Li₃Be¹²⁺ as an irregular cluster: a lower bound from the local energy, built term by term

An electron moves around these fixed nuclei, with positions (x, y, z) in bohr:
  1: charge 4 at (−0.19, −0.1, 0.04)
  2: charge 3 at (0.14, −0.08, −0.12)
  3: charge 3 at (−0.07, 0.28, −0.04)
  4: charge 3 at (0.4, 0.06, 0.04)
E is the ground-state energy. In atomic units, without the constant repulsion between the nuclei, H = −∇²/2 + V, where V is the sum over the nuclei of −(charge)/(distance from the nucleus). Write Δ for ∇².
A variational calculation with many Gaussians gives E ≈ −31.39 (computed). The task is to prove a lower bound without a basis set.

Terms that are alike share a coefficient, and are written as sums:
  Σ is over all the nuclei
  Σ_A is over nucleus 1
  Σ_B is over nucleus 2
  Σ_C is over nucleus 3
  Σ_D is over nucleus 4
  Σ_K is over the pair (1, 2), 0.37 apart
  Σ_M is over the pair (1, 3), 0.41 apart
  Σ_O is over the pair (3, 4), 0.53 apart
  Σ_T is over the triple (1, 2, 3)
Inside a sum, a, b and d are the electron's distances from the first, second and third nucleus. So |∇a| = 1 and Δa = 2/a, and c = ∇a·∇b is the cosine of the angle between the directions to the two nuclei. Also r² = x² + y² + z².

The local energy of φ = exp(−S) is
  W = Hφ/φ = V + ΔS/2 − |∇S|²/2.
For any state ψ, integration by parts gives ⟨ψ|H − W|ψ⟩ = ∫|∇ψ − ψ∇φ/φ|²/2 ≥ 0, so E ≥ inf W (Barta's inequality). Here S must be finite inside the region. It may have cusps, but no kink across a surface, which would add a delta function to W. W is concave in the coefficients of S, so optimizing them is a convex problem with one constraint for each configuration, and only a few constraints are active. Adding a multiple of f to S changes W at the rate Δf/2 − ∇S·∇f. It can raise the best bound by at most its coefficient times the sum of these rates, weighted by the active constraints' Lagrange multipliers. Limits are for ε → 0⁺. Where W diverges, the constraint is that its leading coefficient is not negative, and the rates are those of that coefficient. The rates use the printed coefficients. Multipliers and optimized values are only computed. The multipliers add up to 1, apart from those where W diverges, and negligible ones are left out. “Proved” means that W ≥ the bound was verified for all configurations by interval arithmetic on boxes, with 1/r as a coordinate far away, and with each pole bounded through its coefficient. Proved bounds are rounded down, and the gaps and their percentages come from the bounds and E as printed.

Start with S = α Σ_A(a) + β Σ_B(a) + γ Σ_C(a) + δ Σ_D(a), a product of orbitals on all the nuclei. W's poles at the nuclei must not be negative, so α ≥ 4, β ≥ 3, γ ≥ 3 and δ ≥ 3. But far away all the ∇a are parallel, so |∇S|² tends to at least 169, and the best bound is only −169/2. S needs each cusp only near its own nucleus.

Each new term comes from a scan of simple ones, with additive constants sized from the variational calculation. Every candidate in turn is added, with all the coefficients roughly optimized, and one is picked by how close its bound comes to the computed E, with a penalty for a long formula. The other candidates shown are sampled afterwards, favouring those that gain, but leaving out any that beat it or nearly tie. Pairs of the candidates shown are tried too, though some may be skipped. A pair is kept only if it looks clearly better than those tried that include the term picked and have no tiny coefficient. The search also tries dropping a term that it added earlier, or changing any additive constant in it. These tries are reported only when they are adopted.

Round 1. About 440 candidates are tried for a term ηf, including these:
  f = ln(Σ(1/(0.3 + a²))), for which, with m for the sum, ∇m = Σ((−2a/(0.3 + a²)²)∇a), Δm = Σ(8a²/(0.3 + a²)³ − 6/(0.3 + a²)²) and Δf = Δm/m − |∇m|²/m².
  f = Σ_M(1/(0.2 + ab)), Δf = Σ_M(−2a/(b(0.2 + ab)²) − 2b/(a(0.2 + ab)²) − 2c/(0.2 + ab)² + 2a²/(0.2 + ab)³ + 2b²/(0.2 + ab)³ + 4abc/(0.2 + ab)³).
  f = ln(1.5 Σ_A(exp(−4a)) + Σ_B(exp(−4a)) + Σ_C(exp(−4a)) + Σ_D(exp(−4a))).
  f = Σ_K(ab/(a + b)), Δf = Σ_K(2a/(b(a + b)) + 2b/(a(a + b)) + 2c/(a + b) − 2a(2 + c)/(a + b)² − 2b(2 + c)/(a + b)² + 4ab(1 + c)/(a + b)³).
  f = ln(Σ(1/(1 + a))), for which, with m for the sum, ∇m = Σ((−1/(1 + a)²)∇a), Δm = Σ(2/(1 + a)³ − 2/(a(1 + a)²)) and Δf = Δm/m − |∇m|²/m².
  f = z²/(0.2 + r²)², Δf = 2/(0.2 + r²)² − 28z²/(0.2 + r²)³ + 24r²z²/(0.2 + r²)⁴.
  f = ln(Σ(1/(0.2 + a²))), for which, with m for the sum, ∇m = Σ((−2a/(0.2 + a²)²)∇a), Δm = Σ(8a²/(0.2 + a²)³ − 6/(0.2 + a²)²) and Δf = Δm/m − |∇m|²/m².
With all the coefficients optimized again:
  f | best η | bound
  ln(Σ(1/(0.3 + a²))) | no gain (meaning under about 1% of what is left to gain)
  Σ_M(1/(0.2 + ab)) | −0.49 | −57.9
  ln(1.5 Σ_A(exp(−4a)) + Σ_B(exp(−4a)) + Σ_C(exp(−4a)) + Σ_D(exp(−4a))) | −1.2 | −32.6
  Σ_K(ab/(a + b)) | 5.2 | −51.3
  ln(Σ(1/(1 + a))) | −17 | −36.1
  z²/(0.2 + r²)² | no gain
  ln(Σ(1/(0.2 + a²))) | no gain
Keep ln(1.5 Σ_A(exp(−4a)) + Σ_B(exp(−4a)) + Σ_C(exp(−4a)) + Σ_D(exp(−4a))), so that S = α Σ_A(a) + β Σ_B(a) + γ Σ_C(a) + δ Σ_D(a) + η ln(1.5 Σ_A(exp(−4a)) + Σ_B(exp(−4a)) + Σ_C(exp(−4a)) + Σ_D(exp(−4a))).
With η = −1.17, δ = 0.36, γ = 0.47, β = 0.67 and α = 0.66, E ≥ −32.65 is proved, which leaves a gap of 1.3 to the computed E.
At the optimum, the active constraints are:
  (1) (0.17, 0.05, −0.24), 0.18 from nucleus 2: multiplier 0.55
  (2) (0.06, 0.04, 0.12), 0.28 from nucleus 2: multiplier 0.25
  (3) (−0.28, −0.13, 0.06), 0.097 from nucleus 1: multiplier 0.2

Round 2. About 370 candidates are tried for a term ζf, including these:
  f = Σ_O((a − b)²/(a + b)²), Δf = Σ_O(4(a − b)/(a(a + b)²) − 4(a − b)/(b(a + b)²) + 4(1 − c)/(a + b)² − 4(a − b)²/(a(a + b)³) − 4(a − b)²/(b(a + b)³) + 12(1 + c)(a − b)²/(a + b)⁴).
  f = x²y²/(0.2 + r²)², Δf = 2x²/(0.2 + r²)² + 2y²/(0.2 + r²)² − 44x²y²/(0.2 + r²)³ + 24r²x²y²/(0.2 + r²)⁴.
  f = Σ_C(1/(0.02 + a²)), Δf = Σ_C(8a²/(0.02 + a²)³ − 6/(0.02 + a²)²).
  f = x²/(0.2 + r²)², Δf = 2/(0.2 + r²)² − 28x²/(0.2 + r²)³ + 24r²x²/(0.2 + r²)⁴.
  f = x²y²/(0.02 + r²)², Δf = 2x²/(0.02 + r²)² + 2y²/(0.02 + r²)² − 44x²y²/(0.02 + r²)³ + 24r²x²y²/(0.02 + r²)⁴.
  f = Σ_K(a/(1 + b)), Δf = Σ_K(2/(a(1 + b)) − 2a/(b(1 + b)²) − 2c/(1 + b)² + 2a/(1 + b)³).
With all the coefficients optimized again:
  f | rates at (1), (2), (3) | weighted sum | best ζ | bound
  Σ_O((a − b)²/(a + b)²) | 3.5, 5.8, 0.61 | 3.5 | 0.043 | −32.49
  x²y²/(0.2 + r²)² | 0.27, 0.090, −0.59 | 0.053 | no gain
  Σ_C(1/(0.02 + a²)) | 80, 87, 92 | 84 | 0.0013 | −32.52
  x²/(0.2 + r²)² | −0.16, 15, −31 | −2.5 | no gain
  x²y²/(0.02 + r²)² | 1.8, 1.8, −3.7 | 0.7 | no gain
  Σ_K(a/(1 + b)) | −2.5, 1.1, 2.4 | −0.62 | −0.78 | −32.24
Keep Σ_K(a/(1 + b)), so that S = α Σ_A(a) + β Σ_B(a) + γ Σ_C(a) + δ Σ_D(a) + η ln(1.5 Σ_A(exp(−4a)) + Σ_B(exp(−4a)) + Σ_C(exp(−4a)) + Σ_D(exp(−4a))) + ζ Σ_K(a/(1 + b)).
With ζ = −0.8, η = −1.08, δ = 0.38, γ = 0.49, β = 0.66 and α = 1.46, E ≥ −32.26 is proved, which leaves a gap of 0.87.
At the optimum, the active constraints are:
  (1) (0.13, −0.18, 0.02), 0.17 from nucleus 2: multiplier 0.29
  (2) (0.19, 0.12, −0.25), 0.24 from nucleus 2: multiplier 0.19
  (3) (−0.09, 0.4, −0.04), 0.12 from nucleus 3: multiplier 0.17
  (4) (0.07, 0.01, 0.08), 0.23 from nucleus 2: multiplier 0.16
  (5) (−0.05, 0, −0.21), 0.22 from nucleus 2: multiplier 0.11
  (6) (−0.257, −0.136, 0.054), 0.077 from nucleus 1: multiplier 0.08

Round 3. About 370 candidates are tried for a term κf, including these:
  f = ln(Σ(1/(1 + a)²)), for which, with m for the sum, ∇m = Σ((−2/(1 + a)³)∇a), Δm = Σ(6/(1 + a)⁴ − 4/(a(1 + a)³)) and Δf = Δm/m − |∇m|²/m².
  f = ln(Σ(1/(0.5 + a))), for which, with m for the sum, ∇m = Σ((−1/(0.5 + a)²)∇a), Δm = Σ(2/(0.5 + a)³ − 2/(a(0.5 + a)²)) and Δf = Δm/m − |∇m|²/m².
  f = x²y²/(0.1 + r²)², Δf = 2x²/(0.1 + r²)² + 2y²/(0.1 + r²)² − 44x²y²/(0.1 + r²)³ + 24r²x²y²/(0.1 + r²)⁴.
  f = Σ_T(abd/(a + b + d)³).
With all the coefficients optimized again:
  f | rates at (1), (2), (3), (4), (5), (6) | weighted sum | best κ | bound
  ln(Σ(1/(1 + a)²)) | −0.21, 1.9, 2.6, −2.2, 0.094, −1.0 | 0.32 | 0.51 | −32.11
  ln(Σ(1/(0.5 + a))) | 0.0066, 1.7, 2.3, −1.6, 0.25, −0.78 | 0.43 | 0.52 | −32.10
  x²y²/(0.1 + r²)² | −1.7, −0.042, 0.96, 0.39, 0.12, −2.3 | −0.45 | no gain
  Σ_T(abd/(a + b + d)³) | −0.12, −0.16, −0.072, −0.47, −0.43, 0.47 | −0.16 | −0.34 | −32.20
Keep ln(Σ(1/(0.5 + a))), so that S = α Σ_A(a) + β Σ_B(a) + γ Σ_C(a) + δ Σ_D(a) + η ln(1.5 Σ_A(exp(−4a)) + Σ_B(exp(−4a)) + Σ_C(exp(−4a)) + Σ_D(exp(−4a))) + ζ Σ_K(a/(1 + b)) + κ ln(Σ(1/(0.5 + a))).
With κ = 0.5, ζ = −0.8, η = −1.14, δ = 0.47, γ = 0.57, β = 0.7 and α = 1.58, E ≥ −32.12 is proved, which leaves a gap of 0.73.
At the optimum, the active constraints are:
  (1) (0.205, 0.149, −0.276), 0.28 from nucleus 2: multiplier 0.703
  (2) (−0.03, −0.01, −0.17), 0.19 from nucleus 2: multiplier 0.12
  (3) (0.07, −0.02, 0.03), 0.18 from nucleus 2: multiplier 0.11
  (4) (0.09, −0.13, 0.02), 0.16 from nucleus 2: multiplier 0.04
  (5) (−0.2, −0.107, 0.042), 0.012 from nucleus 1: multiplier 0.02
  (6) (−0.09, 0.36, −0.04), 0.082 from nucleus 3: multiplier 0.007

Round 4. About 370 candidates are tried for a term νf, including these:
  f = z/√(0.2 + r²), Δf = 3r²z/((0.2 + r²)²√(0.2 + r²)) − 5z/((0.2 + r²)√(0.2 + r²)).
  f = xy/(0.1 + r²), Δf = 8r²xy/(0.1 + r²)³ − 14xy/(0.1 + r²)².
  f = xy/(0.2 + r²), Δf = 8r²xy/(0.2 + r²)³ − 14xy/(0.2 + r²)².
  f = ln(Σ_A(exp(−8a)) + 30 Σ_B(exp(−8a)) + Σ_C(exp(−8a)) + Σ_D(exp(−8a))).
  f = Σ_M(1/(0.2 + ab)).
With all the coefficients optimized again:
  f | rates at (1), (2), (3), (4), (5), (6) | weighted sum | best ν | bound
  z/√(0.2 + r²) | 7.3, 9.5, −5.1, −4.6, −2.8, 0.25 | 5.5 | 0.019 | −32.01
  xy/(0.1 + r²) | −3.8, −0.12, 0.91, 6.7, −10, 4.7 | −2.5 | −0.011 | −32.08
  xy/(0.2 + r²) | −2.8, −0.051, 0.27, 2.8, −5.9, 3.5 | −1.9 | −0.020 | −32.08
  ln(Σ_A(exp(−8a)) + 30 Σ_B(exp(−8a)) + Σ_C(exp(−8a)) + Σ_D(exp(−8a))) | 12, −23, −32, −31, −210, −3.6 | −3.3 | −0.064 | −31.92
  Σ_M(1/(0.2 + ab)) | 16, −6.7, −12, −1.6, −740, −36 | −6.0 | −0.020 | −31.98
Keep ln(Σ_A(exp(−8a)) + 30 Σ_B(exp(−8a)) + Σ_C(exp(−8a)) + Σ_D(exp(−8a))), so that S = α Σ_A(a) + β Σ_B(a) + γ Σ_C(a) + δ Σ_D(a) + η ln(1.5 Σ_A(exp(−4a)) + Σ_B(exp(−4a)) + Σ_C(exp(−4a)) + Σ_D(exp(−4a))) + ζ Σ_K(a/(1 + b)) + κ ln(Σ(1/(0.5 + a))) + ν ln(Σ_A(exp(−8a)) + 30 Σ_B(exp(−8a)) + Σ_C(exp(−8a)) + Σ_D(exp(−8a))).
With ν = −0.06, κ = 0.7, ζ = −0.64, η = −1.12, δ = 0.53, γ = 0.627, β = 0.376 and α = 1.498, E ≥ −31.93 is proved, which leaves a gap of 0.54.
At the optimum, the active constraints are:
  (1) (0.19, 0.25, −0.19), 0.30 from nucleus 3: multiplier 0.41
  (2) (−0.084, 0.04, −0.154), 0.26 from nuclei 1 and 2: multiplier 0.23
  (3) (0.24, −0.19, −0.12), 0.15 from nucleus 2: multiplier 0.17
  (4) (−0.2, −0.15, 0.02), 0.055 from nucleus 1: multiplier 0.09
  (5) (0.05, 0.07, 0.07), 0.26 from nucleus 2: multiplier 0.08
  (6) (1/ε, 0.1/ε, 0), far away: multiplier 0.02

Round 5. About 350 candidates are tried for a term τf, including these:
  f = Σ_K(ab/(0.1 + a + b)), Δf = Σ_K(2a/(b(0.1 + a + b)) + 2b/(a(0.1 + a + b)) + 2c/(0.1 + a + b) − 2a(2 + c)/(0.1 + a + b)² − 2b(2 + c)/(0.1 + a + b)² + 4ab(1 + c)/(0.1 + a + b)³).
  f = Σ_O(ab/(0.1 + a + b)), Δf = Σ_O(2a/(b(0.1 + a + b)) + 2b/(a(0.1 + a + b)) + 2c/(0.1 + a + b) − 2a(2 + c)/(0.1 + a + b)² − 2b(2 + c)/(0.1 + a + b)² + 4ab(1 + c)/(0.1 + a + b)³).
  f = ln(Σ_A(exp(−2a)) + Σ_B(exp(−2a)) + 0.03 Σ_C(exp(−2a)) + Σ_D(exp(−2a))).
  f = Σ_M(ab/(0.3 + a + b)), Δf = Σ_M(2a/(b(0.3 + a + b)) + 2b/(a(0.3 + a + b)) + 2c/(0.3 + a + b) − 2a(2 + c)/(0.3 + a + b)² − 2b(2 + c)/(0.3 + a + b)² + 4ab(1 + c)/(0.3 + a + b)³).
  f = Σ_K(ab/(1 + a + b)), Δf = Σ_K(2a/(b(1 + a + b)) + 2b/(a(1 + a + b)) + 2c/(1 + a + b) − 2a(2 + c)/(1 + a + b)² − 2b(2 + c)/(1 + a + b)² + 4ab(1 + c)/(1 + a + b)³).
  f = Σ_M(ab/(0.1 + a + b)), Δf = Σ_M(2a/(b(0.1 + a + b)) + 2b/(a(0.1 + a + b)) + 2c/(0.1 + a + b) − 2a(2 + c)/(0.1 + a + b)² − 2b(2 + c)/(0.1 + a + b)² + 4ab(1 + c)/(0.1 + a + b)³).
With all the coefficients optimized again:
  f | rates at (1), (2), (3), (4), (5), (6) | weighted sum | best τ | bound
  Σ_K(ab/(0.1 + a + b)) | −1.1, 0.078, 0.17, 7.1, 0.23, −4.0 | 0.17 | 0.21 | −31.88
  Σ_O(ab/(0.1 + a + b)) | −0.62, 0.73, −0.56, −1.6, 0.69, −4.0 | −0.35 | −0.11 | −31.89
  ln(Σ_A(exp(−2a)) + Σ_B(exp(−2a)) + 0.03 Σ_C(exp(−2a)) + Σ_D(exp(−2a))) | 2.96, −1.48, 0.221, −12.3, −3.13, 16.0 | −0.13 | −0.20 | −31.89
  Σ_M(ab/(0.3 + a + b)) | −0.37, 0.39, −1.4, 6.5, 0.65, −4.0 | 0.26 | 0.15 | −31.89
  Σ_K(ab/(1 + a + b)) | −0.65, 0.32, 0.33, 3.2, 0.39, −4.0 | 0.10 | 1.1 | −31.82
  Σ_M(ab/(0.1 + a + b)) | −0.44, 0.24, −1.5, 8.0, 0.55, −4.0 | 0.30 | 0.12 | −31.89
Keep Σ_K(ab/(1 + a + b)), so that S = α Σ_A(a) + β Σ_B(a) + γ Σ_C(a) + δ Σ_D(a) + η ln(1.5 Σ_A(exp(−4a)) + Σ_B(exp(−4a)) + Σ_C(exp(−4a)) + Σ_D(exp(−4a))) + ζ Σ_K(a/(1 + b)) + κ ln(Σ(1/(0.5 + a))) + ν ln(Σ_A(exp(−8a)) + 30 Σ_B(exp(−8a)) + Σ_C(exp(−8a)) + Σ_D(exp(−8a))) + τ Σ_K(ab/(1 + a + b)).
With τ = 1.1, ν = −0.05, κ = 0.78, ζ = −0.05, η = −1.11, δ = 0.552, γ = 0.67, β = 0.46 and α = 0.904, E ≥ −31.84 is proved, which leaves a gap of 0.45.

In all, S = 0.904 Σ_A(a) + 0.46 Σ_B(a) + 0.67 Σ_C(a) + 0.552 Σ_D(a) − 1.11 ln(1.5 Σ_A(exp(−4a)) + Σ_B(exp(−4a)) + Σ_C(exp(−4a)) + Σ_D(exp(−4a))) − 0.05 Σ_K(a/(1 + b)) + 0.78 ln(Σ(1/(0.5 + a))) − 0.05 ln(Σ_A(exp(−8a)) + 30 Σ_B(exp(−8a)) + Σ_C(exp(−8a)) + Σ_D(exp(−8a))) + 1.1 Σ_K(ab/(1 + a + b))
gives E ≥ −31.84. The gap is 1.4% of the binding energy, −E.